Stacking of close-packed layers, with J₁, J₂, J₃, J₄ and K

An infinite stack of close-packed layers has each layer in position A, B or C, unlike the one below. Let σᵢ = +1 if the step to layer i is A→B, B→C or C→A, and −1 otherwise. The energy is the sum over i of w = −J₁σᵢ₋₁σᵢ − J₂σᵢ₋₂σᵢ − J₃σᵢ₋₃σᵢ − J₄σᵢ₋₄σᵢ − Kσᵢ₋₅σᵢ₋₄σᵢ₋₁σᵢ. Bound the least energy per layer, E₀, over all sequences, for (J₁, J₂, J₃, J₄, K) = (−4, 3, 2, −3, −2) and (1, −2, −1, 1, −1).

Call a layer h if its two neighbours have the same position, and c otherwise. Then σ changes sign exactly at the h layers, so the letters fix every term. A sequence is a walk v → v′ on 16 states, the last four symbols, and w(x) is the cost of appending x. For any function u, u(v′) − u(v) telescopes, so E₀ ≥ min [w + u(v′) − u(v)] over all steps. Any cycle's mean cost is an upper bound, and the best u reaches the minimum mean cycle.

For (−4, 3, 2, −3, −2), no step is cheaper than appending h to chch, so E₀ ≥ −4 − 3 − 2 − 3 − 2 = −14.

v | w(c) | w(h)
cccc | 4 | −4
ccch | 8 | −8
cchc | 2 | −2
cchh | 10 | −10
chcc | −2 | 2
chch | 14 | −14
chhc | 8 | −8
chhh | 4 | −4
hccc | 0 | 0
hcch | 4 | −4
hchc | −2 | 2
hchh | 6 | −6
hhcc | −6 | 6
hhch | 10 | −10
hhhc | 4 | −4
hhhh | 0 | 0

Write the state as abde, with c = +1 and h = −1. A linear program finds the best polynomial u of each degree.
Karp's algorithm finds the cycle (chhhh) = 15R, which gives E₀ ≤ −24/5. Gaps are relative to the full range of the energy per layer, from the minimum to the maximum mean cycle, 64/5.
Degree 1, 4 coefficients: u = −2a − b − 2d gives E₀ ≥ −8, a gap of 25%.
Degree 2, 10 coefficients: u = (8bd + 12de − 20a − 9b − 16d − 16e − 2ab − 2ad − 2ae)/9 gives E₀ ≥ −52/9, a gap of 7.6%.
Degree 3, 14 coefficients: u = (bd + 3de + 2ade − 4a − 2b − 4d − 4e − 2ab)/2 gives E₀ ≥ −5, a gap of 1.6%.
Degree 4, 15 coefficients: u = (2bd + 3de − 5a − 6b − 16d − 16e − 7abde)/5 gives E₀ ≥ −24/5. Then no excess Δ = w + u(v′) − u(v) + 24/5 is negative:

v | u | Δ(c) | Δ(h)
cccc | −9 | 44/5 | 44/5
ccch | −1 | 12 | 4/5
cchc | −9/5 | 4 | 12/5
cchh | 3 | 52/5 | 4/5
chcc | −23/5 | 16/5 | 48/5
chch | −11/5 | 92/5 | 4/5
chhc | −7/5 | 44/5 | 4/5
chhh | 9 | 16/5 | 0
hccc | −21/5 | 0 | 8
hcch | −9/5 | 44/5 | 28/5
hchc | −13/5 | 4/5 | 36/5
hchh | 39/5 | 8/5 | 0
hhcc | −27/5 | 0 | 72/5
hhch | 13/5 | 48/5 | 0
hhhc | 17/5 | 0 | 0
hhhh | 41/5 | 0 | 24/5

Δ vanishes along hhhh → hhhc → hhch → hchh → chhh → hhhh, which repeats (chhhh), the polytype 15R with layers ABCBCBCACACABAB, so E₀ = (3J₁ − J₂ − J₃ + 3J₄ − K)/5 = −24/5. No other cycle ties. A cheapest fault, …(chhhh) chhchhhh (chhhh)…, pays 8/5 on hchh → chhc and 4/5 on chhc → hhch, or 12/5 in all. Now vary J₂ alone. As E₀ is concave, certificates at the crossings and limits (not shown) prove the whole table.

a ground state | E₀ | range
(ch) = 4H | 5 + J₂ | J₂ ≤ −19
(chchh) = 10H | (3J₂ − 13)/5 | −19 ≤ J₂ ≤ −9
(chh) = 9R | (J₂ − 15)/3 | −9 ≤ J₂ ≤ 3/2
(chhhh) = 15R | (−21 − J₂)/5 | 3/2 ≤ J₂ ≤ 22/3
(cccchhhh) = 24R | (−4 − J₂)/2 | 22/3 ≤ J₂ ≤ 10
(h) = 2H | 3 − J₂ | J₂ ≥ 10

For (1, −2, −1, 1, −1), no step is cheaper than appending c to hhch, so E₀ ≥ −1 − 2 − 1 − 1 − 1 = −6.

v | w(c) | w(h)
cccc | 2 | −2
ccch | −2 | 2
cchc | 2 | −2
cchh | −2 | 2
chcc | 4 | −4
chch | −4 | 4
chhc | 0 | 0
chhh | 0 | 0
hccc | 0 | 0
hcch | −4 | 4
hchc | 0 | 0
hchh | −4 | 4
hhcc | 2 | −2
hhch | −6 | 6
hhhc | −2 | 2
hhhh | −2 | 2

Karp's algorithm finds the cycle (cchch) = 15R, which gives E₀ ≤ −14/5. Gaps are relative to the full range, 29/5.
Degree 1, 4 coefficients: u = a + b gives E₀ ≥ −4, a gap of 21%.
Degree 2, 10 coefficients: u = (2a + 4b + d + 2e − 3ae + 3bd + 3be)/5 gives E₀ ≥ −14/5. Then no excess Δ = w + u(v′) − u(v) + 14/5 is negative:

v | u | Δ(c) | Δ(h)
cccc | 12/5 | 24/5 | 0
ccch | 8/5 | 0 | 16/5
cchc | 4/5 | 12/5 | 0
cchh | 0 | 0 | 28/5
chcc | −8/5 | 56/5 | 0
chch | 0 | 0 | 24/5
chhc | −4/5 | 12/5 | 8/5
chhh | 4/5 | 8/5 | 4/5
hccc | 14/5 | 12/5 | 8/5
hcch | −2/5 | 0 | 36/5
hchc | 6/5 | 0 | 8/5
hchh | −2 | 0 | 48/5
hhcc | −6/5 | 44/5 | 8/5
hhch | −2 | 0 | 44/5
hhhc | −2/5 | 0 | 16/5
hhhh | −6/5 | 8/5 | 24/5

Δ vanishes along chch → hchc → chcc → hcch → cchc → chch, which repeats (cchch), the polytype 15R with layers ABCACBCABACABCB, so E₀ = (3J₂ + 3J₃ + 3K − J₁ − J₄)/5 = −14/5. No other cycle ties. A cheapest fault, …(cchch) ch (cchch)…, pays 8/5 on hchc → chch. Now vary J₄ alone.

a ground state | E₀ | range
(ccch) = 8H | J₄ | J₄ ≤ −7/2
(cch) = 6H | (J₄ − 7)/3 | −7/2 ≤ J₄ ≤ −1/2
(cchch) = 15R | (−13 − J₄)/5 | −1/2 ≤ J₄ ≤ 2
(ch) = 4H | −1 − J₄ | J₄ ≥ 2